30 free fermions in a polyomino of 14 squares

· A · · ·
B C · · ·
D E F G H
I J K L ·
· M N · ·

A to N are unit squares. Spinless fermions fill the lowest 30 levels λₙ of the continuum −∇² in their union, which has hard walls. Bound each level and the total energy. How evenly do they spread?

Bounds are rounded outwards (lower ones down, upper ones up). Gaps and percentages come from the printed bounds.

With area 14, the Li–Yau bound on the sum is 2π×30²/14 ≥ 403.9. Cutting the region into rectangles, and freeing each side that isn't entirely wall, lowers every level. A rectangle's levels are π² times the sum of (half-waves/length)² along x and y:

piece | size | hard on | levels/π²
AC | 1×2 | right, top | (1/2)² + (1/4)² = 5/16; (1/2)² + (3/4)² = 13/16; (1/2)² + (5/4)² = 29/16; (3/2)² + (1/4)² = 37/16; too high: (3/2)² + (3/4)² = 45/16
B | 1×1 | left, top | (1/2)² + (1/2)² = 1/2; (1/2)² + (3/2)² = 5/2; (3/2)² + (1/2)² = 5/2; too high: (3/2)² + (3/2)² = 9/2
DEFIJK | 3×2 | left | (1/6)² + 0 = 1/36; (1/2)² + 0 = 1/4; (1/6)² + (1/2)² = 5/18; (1/2)² + (1/2)² = 1/2; (5/6)² + 0 = 25/36; (5/6)² + (1/2)² = 17/18; (1/6)² + 1 = 37/36; (1/2)² + 1 = 5/4; (7/6)² + 0 = 49/36; (7/6)² + (1/2)² = 29/18; (5/6)² + 1 = 61/36; (3/2)² + 0 = 9/4; (1/6)² + (3/2)² = 41/18; (7/6)² + 1 = 85/36; (1/2)² + (3/2)² = 5/2; (3/2)² + (1/2)² = 5/2; too high: (5/6)² + (3/2)² = 53/18
GH | 2×1 | right, top | (1/4)² + (1/2)² = 5/16; (3/4)² + (1/2)² = 13/16; (5/4)² + (1/2)² = 29/16; (1/4)² + (3/2)² = 37/16; too high: (3/4)² + (3/2)² = 45/16
L | 1×1 | right, bottom | (1/2)² + (1/2)² = 1/2; (1/2)² + (3/2)² = 5/2; (3/2)² + (1/2)² = 5/2; too high: (3/2)² + (3/2)² = 9/2
MN | 2×1 | left, right, bottom | (1/2)² + (1/2)² = 1/2; 1 + (1/2)² = 5/4; (1/2)² + (3/2)² = 5/2; (3/2)² + (1/2)² = 5/2; too high: 1 + (3/2)² = 13/4

Hard partitions raise every level:

piece | size | levels/π²
A, H | 1×1 | 1 + 1 = 2; too high: 1 + 2² = 5
BCDEIJ | 2×3 | (1/2)² + (1/3)² = 13/36; (1/2)² + (2/3)² = 25/36; 1 + (1/3)² = 10/9; (1/2)² + 1 = 5/4; 1 + (2/3)² = 13/9; 1 + 1 = 2; (1/2)² + (4/3)² = 73/36; (3/2)² + (1/3)² = 85/36; (3/2)² + (2/3)² = 97/36; 1 + (4/3)² = 25/9; (1/2)² + (5/3)² = 109/36; (3/2)² + 1 = 13/4; 1 + (5/3)² = 34/9; (3/2)² + (4/3)² = 145/36; 2² + (1/3)² = 37/9; (1/2)² + 2² = 17/4; too high: 2² + (2/3)² = 40/9
FGKL | 2×2 | (1/2)² + (1/2)² = 1/2; (1/2)² + 1 = 5/4; 1 + (1/2)² = 5/4; 1 + 1 = 2; (1/2)² + (3/2)² = 5/2; (3/2)² + (1/2)² = 5/2; 1 + (3/2)² = 13/4; (3/2)² + 1 = 13/4; (1/2)² + 2² = 17/4; 2² + (1/2)² = 17/4; too high: (3/2)² + (3/2)² = 9/2
MN | 2×1 | (1/2)² + 1 = 5/4; 1 + 1 = 2; (3/2)² + 1 = 13/4; (1/2)² + 2² = 17/4; too high: 1 + 2² = 5

Crouzeix–Raviart levels μₙ on triangles of diameter at most h give 1/λₙ ≤ 1/μₙ + (0.1893h)² (Liu). This proves λ₃₅ ≥ 39.8, which lets the Lehmann–Goerisch method turn 34 piecewise polynomial Ritz functions into lower bounds. Level by level, there are four lower bounds and two upper ones:

n | ≥ cut | ≥ enclosing 5×5 box | ≥ Liu | ≥ Lehmann | ≤ Ritz | ≤ partitioned
1 | 0.27 | 0.78 | 2.01 | 2.02399 | 2.02400 | 3.57
2 | 2.46 | 1.97 | 3.75 | 3.76701 | 3.76702 | 4.94
3 | 2.74 | 1.97 | 5.08 | 5.11028 | 5.11029 | 6.86
4 | 3.08 | 3.15 | 6.58 | 6.61714 | 6.61716 | 10.97
5 | 3.08 | 3.94 | 7.49 | 7.53617 | 7.53619 | 12.34
6 | 4.93 | 3.94 | 9.59 | 9.67540 | 9.67544 | 12.34
7 | 4.93 | 5.13 | 10.39 | 10.46804 | 10.46807 | 12.34
8 | 4.93 | 5.13 | 11.43 | 11.51218 | 11.51220 | 12.34
9 | 4.93 | 6.71 | 11.79 | 11.86865 | 11.86867 | 14.26
10 | 6.85 | 6.71 | 12.86 | 12.94969 | 12.94971 | 19.74
11 | 8.01 | 7.10 | 14.70 | 14.79971 | 14.79974 | 19.74
12 | 8.01 | 7.89 | 15.38 | 15.48283 | 15.48285 | 19.74
13 | 9.32 | 7.89 | 15.70 | 15.81067 | 15.81069 | 19.74
14 | 10.14 | 9.86 | 17.55 | 17.70632 | 17.70635 | 19.74
15 | 12.33 | 9.86 | 18.37 | 18.56232 | 18.56237 | 20.02
16 | 12.33 | 10.26 | 19.60 | 19.73920 | 19.73921 | 23.31
17 | 13.43 | 10.26 | 20.60 | 20.80716 | 20.80721 | 24.68
18 | 15.90 | 11.44 | 21.78 | 22.00750 | 22.00758 | 24.68
19 | 16.72 | 11.44 | 22.96 | 23.22620 | 23.22627 | 26.60
20 | 17.88 | 12.63 | 24.13 | 24.41773 | 24.41787 | 27.42
21 | 17.88 | 13.42 | 25.35 | 25.62186 | 25.62205 | 29.89
22 | 22.20 | 13.42 | 25.39 | 25.71810 | 25.71827 | 32.08
23 | 22.48 | 14.60 | 27.20 | 27.50754 | 27.50779 | 32.08
24 | 22.82 | 14.60 | 27.33 | 27.64410 | 27.64439 | 32.08
25 | 22.82 | 15.79 | 28.90 | 29.30838 | 29.30872 | 32.08
26 | 23.30 | 15.79 | 29.72 | 30.13679 | 30.13727 | 37.29
27 | 24.67 | 16.18 | 30.98 | 31.42931 | 31.43000 | 39.76
28 | 24.67 | 16.18 | 32.70 | 33.13947 | 33.14097 | 40.58
29 | 24.67 | 17.76 | 33.12 | 33.55120 | 33.55305 | 41.95
30 | 24.67 | 17.76 | 33.49 | 33.96694 | 33.96870 | 41.95

Below, bracketing sums the cut and partitioned columns, and the finer Liu row and the last row sum theirs. The other rows are separate runs. Rows with a polynomial degree use Lehmann–Goerisch and Ritz, on meshes that are plain or graded towards the re-entrant corners. Liu's totals are compared with the last upper bound.

method | size | total ≥ | total ≤ | gap/upper | time
bracketing | 6 and 5 pieces | 392 | 696 | 44% | –
Liu, h = 0.35 | 632 edges | 493.0 | – | 14% | 0.1 s
Liu, h = 0.088 | 10592 edges | 565.9 | – | 1.1% | 2.1 s
degree 2 | 185 functions | no bound, as Ritz value 34 is 41.56 | 603.6 | – | 10 ms
degree 3 | 445 functions | 549 | 575 | 4.5% | 60 ms
degree 3, graded | 955 functions | 559 | 574 | 2.6% | 0.1 s
degree 5, graded | 4201 functions | 572.1118 | 572.1201 | 0.0015% | 0.5 s

A uniform gas would have 2.14 particles per unit area. The trial determinant has these densities, uncertified:

   · 1.41    ·    ·    ·
1.96 2.30    ·    ·    ·
2.36 2.76 2.29 2.26 1.35
1.95 2.73 2.78 1.92    ·
   · 1.94 1.99    ·    ·